A particle in a polyiamond of 31 triangles

·· ·· ·· ·· ▲A ▼B ▲C ▼D ·· ··
·· ▲E ▼F ▲G ▼H ▲I ▼J ▲K ▼L ··
▲M ▼N ▲O ▼P ▲Q ▼R ▲S ▼T ▲U ▼V
▼W ▲X ▼Y ▲Z ▼a ▲b ▼c ·· ·· ··
·· ▼d ·· ▼e ·· ·· ·· ·· ·· ··

These equilateral triangles of side 1 are joined along their common edges. Bound the lowest eigenvalue λ₁ of the continuum −∇² with hard walls. How fast do the bounds converge?

Bounds are rounded outwards (lower ones down, upper ones up), and the tabulated levels μ are rounded down. Gaps and errors come from the printed numbers.

The area is 31√3/4, so Faber–Krahn gives λ₁ ≥ 1.353. Along the three lattice directions, chord lengths ℓ are at most (5, 5, 3) in O, P, Q and R; (5, 4, 3) in G, H, I, J, Y, Z and a; (5, 3, 3) in N, S and T. Each chord costs at least π²/ℓ², |∇ψ|² is 2/3 of the three squared derivatives' sum, and no triangle, listed or not, has a smaller Σ1/ℓ² than the first, so λ₁ ≥ (2π²/3)(1/25 + 1/25 + 1/9) ≥ 1.257.

Crouzeix–Raviart functions are linear on each triangle and match only at edge midpoints. Their lowest level μ obeys μu = 16u − 4s, where s sums u over the other edges of an edge's two triangles. By Collatz–Wielandt, the largest s/u for any positive u on the 37 inner edges bounds μ from below:

edge | u | s | s/u ≤
AB | 19 | 45 + 24 = 69 | 3.632
AH | 45 | 19 + 68 + 76 = 163 | 3.623
BC | 24 | 19 + 20 + 48 = 87 | 3.625
CD | 20 | 24 + 48 = 72 | 3.600
CJ | 48 | 24 + 20 + 74 + 54 = 172 | 3.584
EF | 21 | 29 + 46 = 75 | 3.572
EN | 29 | 21 + 27 + 55 = 103 | 3.552
FG | 46 | 21 + 68 + 78 = 167 | 3.631
GH | 68 | 45 + 46 + 78 + 76 = 245 | 3.603
GP | 78 | 46 + 68 + 79 + 90 = 283 | 3.629
HI | 76 | 45 + 68 + 74 + 88 = 275 | 3.619
IJ | 74 | 48 + 76 + 88 + 54 = 266 | 3.595
IR | 88 | 76 + 74 + 92 + 77 = 319 | 3.625
JK | 54 | 48 + 74 + 28 + 46 = 196 | 3.630
KL | 28 | 54 + 46 = 100 | 3.572
KT | 46 | 54 + 28 + 54 + 30 = 166 | 3.609
MN | 27 | 29 + 14 + 55 = 98 | 3.630
MW | 14 | 27 + 21 = 48 | 3.429
NO | 55 | 29 + 27 + 79 + 64 = 199 | 3.619
OP | 79 | 78 + 55 + 64 + 90 = 287 | 3.633
OY | 64 | 55 + 79 + 44 + 54 = 232 | 3.625
PQ | 90 | 78 + 79 + 92 + 78 = 327 | 3.634
QR | 92 | 88 + 90 + 78 + 77 = 333 | 3.620
Qa | 78 | 90 + 92 + 57 + 44 = 283 | 3.629
RS | 77 | 88 + 92 + 54 + 43 = 277 | 3.598
ST | 54 | 46 + 77 + 43 + 30 = 196 | 3.630
Sc | 43 | 77 + 54 + 24 = 155 | 3.605
TU | 30 | 46 + 54 + 9 = 109 | 3.634
UV | 9 | 30 | 3.334
WX | 21 | 14 + 44 + 18 = 76 | 3.620
XY | 44 | 64 + 21 + 18 + 54 = 157 | 3.569
Xd | 18 | 21 + 44 = 65 | 3.612
YZ | 54 | 64 + 44 + 57 + 31 = 196 | 3.630
Za | 57 | 78 + 54 + 31 + 44 = 207 | 3.632
Ze | 31 | 54 + 57 = 111 | 3.581
ab | 44 | 78 + 57 + 24 = 159 | 3.614
bc | 24 | 43 + 44 = 87 | 3.625

So μ ≥ 16 − 4×109/30 = 22/15, from PQ and TU. Liu's bound 1/λ₁ ≤ 1/μ + (0.1893h)² allows for what such functions miss on triangles of side h. With h = 1 it gives λ₁ ≥ 1.393. From above, take a continuous piecewise linear ψ with these values on the lattice with h = 1/2, where dots lie on the wall:

                     ·   ·   ·   ·   ·
                   ·   4   4   2   ·
         ·   ·   ·   8  10   7   ·   ·   ·
       ·   5   9  13  15  14   8   3   ·
     ·   7  13  17  19  18  13   7   ·   ·   ·
   ·   6  12  17  20  19  15   9   3   1   ·
 ·   3   9  13  16  17  14   8   ·   ·   ·
   ·   4   7  10  10   9   6   ·
     ·   2   ·   4   ·   ·   ·
       ·   ·   ·   ·
         ·       ·

With Σψ² = 5440 and Σψψ′ = 14467 over neighbouring pairs, λ₁ ≤ 32(16320 − 14467)/(16320 + 14467) ≤ 1.927. On finer meshes, the same two methods give:

h | edges | μ | lower | upper | gap/upper | time
1/2 | 167 | 1.6857 | 1.6606 | 1.9160 | 13% | 10 ms
1/4 | 706 | 1.745178 | 1.73838 | 1.82685 | 4.8% | 20 ms
1/8 | 2900 | 1.767558 | 1.76581 | 1.79783 | 1.8% | 40 ms
1/16 | 11752 | 1.776094 | 1.77565 | 1.78771 | 0.67% | 0.5 s (also bounding λ₂ to λ₅)

Given λ₂ ≥ 3.41 from the last mesh, Lehmann–Goerisch with 2829 quartic functions narrows this to 1.781611 ≤ λ₁ ≤ 1.781664.

Against λ₁ ≈ 1.78164, halving h divides the lower bound's error by 2.80, 2.73 and 2.64 in turn, and the upper bound's by 2.97, 2.79 and 2.67. The widest corners are 300°, where ψ grows as r^(3/5), so the factor should tend to 2^(6/5) = 2.30 rather than 4.